Shifting the density of three strictly correlated atoms on 9 sites of a square lattice

A finite lattice model has three atoms, at most one per site. The sites are A (0,0), B (1,0), C (0,1), D (1,1), E (3,0), F (4,0), G (6,0), H (5,1), J (6,1):

  A B   E F   G
  C D       H J

The soft-core pair energy 200/(1 + r⁶/64) is rounded to w = 197, 178, 100, 68, 16, 12, 3, 3, 1, 1, 0, 0 at squared distances r² = 1, 2, 4, 5, 9, 10, 16, 17, 25, 26, 36, 37. For 0 ≤ x ≤ 0.9 the mean occupations are ρ = A x, B 0.1, C 0.1, D 0.1, E 0.2, F 0.3, G 0.7, H 0.6, J 0.9 − x. A plan is a mixture of configurations (lists of occupied sites) with these means, and V(x) is the least mean repulsion of any plan.

The pair energies are
    B   C   D   E   F   G   H   J
A 197 197 178  16   3   0   1   0
B     178 197 100  16   1   3   1
C         197  12   3   0   1   0
D              68  12   1   3   1
E                 197  16  68  12
F                     100 178  68
G                         178 197
H                             197

Lower bounds. For a potential u on the sites, let c be the least of repulsion minus summed u over the 84 configurations. Averaging over a plan gives V(x) ≥ c + Σ u_i ρ_i(x), a line of slope u_A − u_J. Each u below is optimal at the stated x, and a configuration that attains c is in brackets.
1. At x = 0, u = (0, 3, 0, 3, 79, 219, 374, 426, 393) has c = 179 − 800 = −621 (AGH) and Σuρ = 953.2 − 393x, so V ≥ 332.2 − 393x.
2. At x = 0.9, u = (98, 101, 94, 97, 0, 71, 94, 147, 62) has c = 182 − 342 = −160 (ADH) and Σuρ = 260.3 + 36x, so V ≥ 100.3 + 36x.
3. Lines 1 and 2 cross at x ≈ 0.54, where u = (0, 3, 0, 3, 83, 130, 201, 234, 197) has c = 71 − 327 = −256 (AFJ) and Σuρ = 514.6 − 197x, so V ≥ 258.6 − 197x.
4. Lines 1 and 3 cross at x ≈ 0.38, where u = (0, 3, 0, 3, 79, 219, 294, 346, 313) has c = 71 − 532 = −461 (AFJ) and Σuρ = 777.2 − 313x, so V ≥ 316.2 − 313x.
5. Lines 2 and 3 cross at x ≈ 0.68, where u = (4, 7, 0, 7, 87, 158, 181, 234, 149) has c = 32 − 272 = −240 (AEG) and Σuρ = 467.4 − 145x, so V ≥ 227.4 − 145x.
6. Lines 3 and 4 cross at x ≈ 0.50, where u = (0, 3, 0, 3, 83, 223, 294, 346, 309) has c = 71 − 532 = −461 (AFJ) and Σuρ = 775.6 − 309x, so V ≥ 314.6 − 309x.
7. Lines 2 and 5 cross at x ≈ 0.70, where u = (94, 97, 90, 97, 0, 71, 94, 147, 62) has c = 182 − 338 = −156 (ADH) and Σuρ = 259.5 + 32x, so V ≥ 103.5 + 32x.

Upper bounds. At both ends, and wherever the highest line changes, a plan attains it:
x = 0: 0.3 FGJ + 0.2 GHJ + 0.1 BHJ + 0.1 CHJ + 0.1 DGH + 0.1 EGJ + 0.1 EHJ costs 0.3·365 + 0.2·572 + 0.1·201 + 0.1·198 + 0.1·182 + 0.1·225 + 0.1·277 = 332.2.
Lines 1 and 4, x = 16/80 = 0.2: 0.3 FGJ + 0.2 AGH + 0.1 BHJ + 0.1 CHJ + 0.1 DGH + 0.1 EGJ + 0.1 EHJ costs 0.3·365 + 0.2·179 + 0.1·201 + 0.1·198 + 0.1·182 + 0.1·225 + 0.1·277 = 253.6.
Lines 4 and 6, x = 1.6/4 = 0.4: 0.3 AGH + 0.1 AFJ + 0.1 BGH + 0.1 CFJ + 0.1 DGH + 0.1 EGJ + 0.1 EHJ + 0.1 FGJ costs 0.3·179 + 0.1·71 + 0.1·182 + 0.1·71 + 0.1·182 + 0.1·225 + 0.1·277 + 0.1·365 = 191.
Lines 6 and 3, x = 56/112 = 0.5: 0.3 AGH + 0.2 AFJ + 0.1 BGH + 0.1 CFJ + 0.1 DGH + 0.1 EGH + 0.1 EGJ costs 0.3·179 + 0.2·71 + 0.1·182 + 0.1·71 + 0.1·182 + 0.1·262 + 0.1·225 = 160.1.
Lines 3 and 5, x = 31.2/52 = 0.6: 0.3 AFJ + 0.3 AGH + 0.1 BGH + 0.1 CEG + 0.1 DGH + 0.1 EGH costs 0.3·71 + 0.3·179 + 0.1·182 + 0.1·28 + 0.1·182 + 0.1·262 = 140.4.
Lines 5 and 7, x = 123.9/177 = 0.7: 0.3 AGH + 0.2 AFJ + 0.1 AEG + 0.1 AFG + 0.1 BGH + 0.1 CEH + 0.1 DGH costs 0.3·179 + 0.2·71 + 0.1·32 + 0.1·103 + 0.1·182 + 0.1·81 + 0.1·182 = 125.9.
Lines 7 and 2, x = 3.2/4 = 0.8: 0.3 AGH + 0.2 AFG + 0.1 ADH + 0.1 AEG + 0.1 AFJ + 0.1 BGH + 0.1 CEH costs 0.3·179 + 0.2·103 + 0.1·182 + 0.1·32 + 0.1·71 + 0.1·182 + 0.1·81 = 129.1.
x = 0.9: 0.3 AFG + 0.3 AGH + 0.1 ADH + 0.1 AEG + 0.1 AEH + 0.1 BCH costs 0.3·103 + 0.3·179 + 0.1·182 + 0.1·32 + 0.1·85 + 0.1·182 = 132.7.
Mixing neighbouring plans attains it in between, so V is exact throughout. Its greatest sag below its end-to-end chord is 61.27, and relative to that the largest gap was 53% with 2 lines, 23% with 3, 6.7% with 4 and 0.64% with 5 or 6.

At a kink two potentials are optimal, so their difference stops a combination of counts n from fluctuating:
x | slope | in every optimal plan
0.2 | −393 → −313 | n(GHJ) = 2
0.4 | −313 → −309 | n(EF) − n(J) = 0
0.5 | −309 → −197 | 112n(HJ) + 93n(FG) = 205
0.6 | −197 → −145 | 6n(F) − n(CH) − 6n(G) − 13n(J) = −7, and also n(GJ) = 1
0.7 | −145 → 32 | n(ABCD) = 1
0.8 | 32 → 36 | n(ABC) = 1
For any bias b between −145 and 32, V(x) − bx is least at x = 0.7.